Closed-form bounds for a C₁₂H₁₀ hydrocarbon with one square and one hexagon in the Hubbard model

The molecule is C₁₂H₁₀, with the SMILES C=CC1=C2C(=C)C=C2C=CC1=C. Its 12 carbons, numbered in that order, have one π orbital each, and the 13 bonds are 1–2–3–4–5–6, 7–8–9–10–11–12, 3–11, 4–8 and 5–7. The Hamiltonian is H = −t Σ hᵢⱼ + U Σ nᵢ↑nᵢ↓, where hᵢⱼ = Σσ (c†ᵢσ cⱼσ + h.c.) hops along a bond. Here t = 1 and U = 2, so energies are in units of t.

We bracket E₀, the lowest energy of this finite lattice model with 12 π electrons, from the bond graph and its spectrum. Working figures are rounded, while bounds come from interval arithmetic.

Bounds are rounded outwards (lower ones down, upper ones up), and working figures to the nearest. Gaps and percentages come from the printed bounds, and a percentage after “at least” is rounded down.

The graph is bipartite, with the six atoms 1, 3, 5, 8, 10 and 12 on one sublattice and six on the other, so by Lieb's theorem the ground state has spin 0. Its adjacency matrix A has no zero eigenvalues, and the eigenvalues are ±x, where y = x² solves y⁶ − 13y⁵ + 57y⁴ − 104y³ + 77y² − 19y + 1 = 0. So x = 2.4913, 1.8269, 1.4336, 1, 0.5738 and 0.2671. Dropping the repulsion gives E₀ ≥ −2Σx ≥ −15.186.

Langer and Mattis's bound splits H − 6 by spin, into two copies of Tσ + 0.5Σsᵢ(nᵢσ − ½), where Tσ is one spin's hopping and sᵢ = 2nᵢ,−σ − 1 = ±1 is conserved. With s the diagonal matrix of those signs, each is at least −½tr√(A² + 0.25 − 0.5(As + sA)). Changing sign on one sublattice reverses only the last term, so by concavity it can be dropped:
E₀ ≥ 6 − tr√(A² + 0.25) ≈ 6 − 2(2.5410 + 1.8941 + 1.5183 + 1.1180 + 0.7611 + 0.5669) = −10.7988, and the certified bound is E₀ ≥ −10.799.

Counting closed walks avoids the eigenvalues. From tr A² = 26, Jensen's inequality gives E₀ ≥ 6 − 12√(13/6 + 0.25) ≥ −12.655. The graph has 13 bonds, 19 two-bond paths, 27 three-bond paths, five three-armed stars, one 4-cycle, three tailed 4-cycles and one 6-cycle, so tr A⁴ = 2×13 + 4×19 + 8×1 = 110 and tr A⁶ = 2×13 + 12×19 + 6×27 + 12×5 + 48×1 + 12×3 + 12×1 = 572. The Gauss rule with these moments of y = x² has nodes at the roots of 23y² − 143y + 99, 0.7936 and 5.4238, with weights 8.4414 and 3.5586. It can only overestimate √(y + 0.25), whose fourth derivative is negative, so E₀ ≥ −11.100, which recovers 84% of the 1.856 that Jensen lost.

For upper bounds, let the two spins fill the negative levels of −A with opposite staggered potentials ±Δ. At Δ = 0.4, with ω = √(x² + Δ²), each eigenvalue ±x contributes −x²/ω to the hopping energy and Δ/ω to the total staggered moment.

x | eigenvalues | ω | x²/ω | Δ/ω
2.4913 | 2 | 2.5232 | 2.4598 | 0.1585
1.8269 | 2 | 1.8702 | 1.7846 | 0.2139
1.4336 | 2 | 1.4884 | 1.3808 | 0.2687
1.0000 | 2 | 1.0770 | 0.9285 | 0.3714
0.5738 | 2 | 0.6995 | 0.4707 | 0.5718
0.2671 | 2 | 0.4810 | 0.1483 | 0.8316

The hopping energy is −14.3454, and the moment per atom is m = 0.40265. Each atom's double occupancy is (1 − mᵢ²)/4, and uneven moments only lower the total, so this spin-density wave's repulsion is at most 6(1 − m²) ≈ 5.0272, and E₀ ≤ −9.318. A self-consistent unrestricted determinant reaches −9.397, with |n↑ − n↓| = 0.67 (12), 0.62 (7), 0.53 (6), 0.47 (1), 0.38 (4), 0.36 (10), 0.32 (8, 9), 0.31 (2, 5), 0.29 (3) and 0.26 (11) on the atoms in brackets.

The free determinant Φ can also be mixed with Σ(nᵢ↑ − ½)(nᵢ↓ − ½)Φ. Φ's bond orders pᵢⱼ = (sign A)ᵢⱼ are 0.892 (1–2), 0.437 (2–3), 0.713 (3–4), 0.408 (3–11), 0.320 (4–5), 0.412 (4–8), 0.836 (5–6), 0.427 (5–7), 0.628 (7–8), 0.503 (8–9), 0.784 (9–10), 0.463 (10–11) and 0.771 (11–12). Before rounding, they have Σp⁴ = 2.637 over all pairs and Σp³ = 3.401 over bonds. By Wick's theorem the new state has norm² v = (12 + 2×2.637)/16 = 1.080, and lies (15.185 + 2×3.401)/(4v) = 5.090 above Φ. This two-state mixture has about −9.185 + 2.545 − √(2.545² + 4v), and gives E₀ ≤ −9.925.

With the two-state mixture, −10.799 ≤ E₀ ≤ −9.925, a gap of 8.8% of that state's binding energy from separate atoms. A Lanczos vector over 853,776 determinants reaches −10.212, so at least 32% of that gap is on the upper side. Redoing the closed-form constructions at other U, with Δ retuned (to 0, the free determinant, for U ≤ 1), gives:

U | E₀ ≥ | ≤ spin-density wave | ≤ two-state mixture | gap to the best of these
0.5 | −13.810 | −13.685 | −13.737 | 0.53%
1 | −12.651 | −12.185 | −12.389 | 2.1%
4 | −8.235 | −5.814 | −5.513 | 42%
8 | −5.398 | −3.150 | 2.667 | 71%
16 | −3.064 | −1.612 | 18.542 | 90%